The C4–C5 spin correlation in the pentadienyl anion from density matrices under an energy cap

The pentadienyl anion, C₅H₇⁻, is the planar all-trans zigzag CH₂–CH–CH–CH–CH₂, numbered 1 to 5 in that order. Its chain bonds lie in the yz plane at ±30° to +y, with the even atoms towards +z, and all its angles are 120°. Its bonds, and their symmetric copies, are C1–C2 = 1.39, C2–C3 = 1.43 and C–H = 1.09 Å. Ĥ is the Coulomb Hamiltonian of 6 π electrons (32 more are frozen) in 5 orbitals: π₁² π₂² π₃² of Hartree–Fock (RHF) in cc-pVDZ, and the 2 virtual π combinations closest to the STO-3G space. Its rounded integrals define a finite-basis problem, not the continuum one. Energies are in mEh, with totals counted from E(RHF) = −193.325 Eh. The Fock levels are π₁ −247 (31% on C3), π₂ −162 (29% each on C1 and C5), π₃ −9 (39% on C3), π₄ 455 (29% each on C2 and C4) and π₅ 594 (30% on C3). Percentages are uncertified weights of orbitals on atoms and, below, of vectors in excitations i → a of the RHF determinant (only the largest are listed).

ψ is the lowest of 28 ¹A₁ states (in C₂v), and A is the C4–C5 spin correlation, the scalar product of the π spins on the two atoms, averaged over its C₂v images. Operators are projected on these states. Atomic orbitals are the valence STO-3G functions, projected on the active orbitals and Löwdin-orthogonalized. Enclose ⟨A⟩ in ψ by semidefinite programs over the 106 elements of the one- and two-electron density matrices, given the electron number N, the spin S and an upper bound U on the energy. Bounds are rounded outwards. Widths are taken from the printed bounds; other table entries, intermediate steps and diagnostics use unrounded values.

On the ¹A₁ states, verified factorizations give A₋ = −0.75 ≤ A ≤ A₊ = 0.25. Every state has ⟨O†O⟩ ≥ 0 for O ~ aa (D), a†a† (Q) and a†a (G), and ⟨O†O + OO†⟩ ≥ 0 for aaa (T1) and a†aa (T2). For O ~ a†a that keep its spin and spatial symmetry, the eigenstate ψ also obeys 4 Brillouin equations ⟨[Ĥ, O]⟩ = 0 (B) and, being the lowest, stability, ⟨[O†, [Ĥ, O]]⟩ ≥ 0 (St). So ⟨A⟩ lies between the extremes of A over all density matrices that pass these tests and have ⟨Ĥ⟩ ≤ U; no gap is needed. With U = −37.55, from full CI, verified dual solutions give these intervals, whose widths are in units of 0.0705, the distance from RHF's −0.2365 to the uncertified true −0.3070:
conditions | largest block | seconds | energy ≥ | ⟨A⟩ | width
D and occupations ≤ 2 | 9 | 0.17 | −1211 | [−2.14, 0.78] | 41
DQ | 9 | 0.17 | −59 | [−0.43, −0.18] | 3.5
DQG | 13 | 0.33 | −41.0 | [−0.345, −0.267] | 1.1
DQG + B | 13 | 0.35 | −41.0 | [−0.336, −0.275] | 0.87
DQG + T1 + T2 | 63 | 2.3 | −37.559 | [−0.3090, −0.3049] | 0.058
DQG + T1 + T2 + B | 63 | 2.1 | −37.559 | [−0.3086, −0.3054] | 0.045

B removes 22% of the DQG width. It cannot raise the energy bound, since the relaxed set is closed under orbital rotations. T1 and T2 take the distance from that bound to U from 3.45 to 0.009, for which a square-root law predicts a width of 0.078×√(0.009/3.45) ≈ 0.0040; it is 0.0041. Keeping occupations between 0 and 2, DQG + B gives [−0.341, −0.257] without D, [−0.38, −0.24] without Q and [−0.41, −0.19] without G.

On states of this N and S, with the squares O†O sorted by O's spin, the DQG certificates read, with rounded multipliers, A + 0.345 ⪰ 0.00580(U − Ĥ) + squares, whose mean in ψ includes 34% from singlet G, 26% from singlet Q and 21% from triplet G; and −0.267 − A ⪰ 0.00584(U − Ĥ) + squares, whose mean in ψ includes 30% from singlet G, 26% from triplet G and 21% from singlet D. DQG's extreme one-electron density matrices (uncertified) differ most in:
element | at the minimum | in ψ | at the maximum
π₃–π₅ | 0.080 | 0.003 | −0.091
π₂ | 1.939 | 1.963 | 1.972
π₄ | 0.088 | 0.057 | 0.057
π₁–π₃ | 0.020 | 0.010 | 0.0002
The minimum has |⟨[Ĥ, O]⟩| = 70 for the rotation of π₃ into π₅, and a violated doublet T2 condition, led by a†(π₄) a(π₅) a(π₃). The maximum has |⟨[Ĥ, O]⟩| = 68 for the rotation of π₃ into π₅, and a violated doublet T2 condition, led by a†(π₄) a(π₅) a(π₃).

Looser caps give these intervals, beside the extremes over genuine states under the same cap:
cap U | all ¹A₁ states (uncertified) | DQG | DQG + B | DQG + B + St
none | – | [A₋, A₊] | [−0.67, 0.24] | [−0.66, 0.23]
0 (RHF) | [−0.44, −0.17] | [−0.45, −0.16] | [−0.42, −0.18] | [−0.42, −0.18]
−36.6 (CISD) | [−0.328, −0.286] | [−0.351, −0.262] | [−0.340, −0.271] | [−0.340, −0.271]
−37.55 (full CI) | [−0.3081, −0.3059] | [−0.345, −0.267] | [−0.336, −0.275] | [−0.336, −0.275]

With no cap, B and St leave 89% of DQG's interval, and B alone 91%. The RHF value, −0.23653, is first excluded by DQG, and DQG + T1 + T2 + B proves that correlation in this space lowers ⟨A⟩ by 0.0688 to 0.0721. ⟨A⟩ is negative, as DQ is the first to prove. Since separable states of two orbitals cannot go below −1/4, these two are entangled.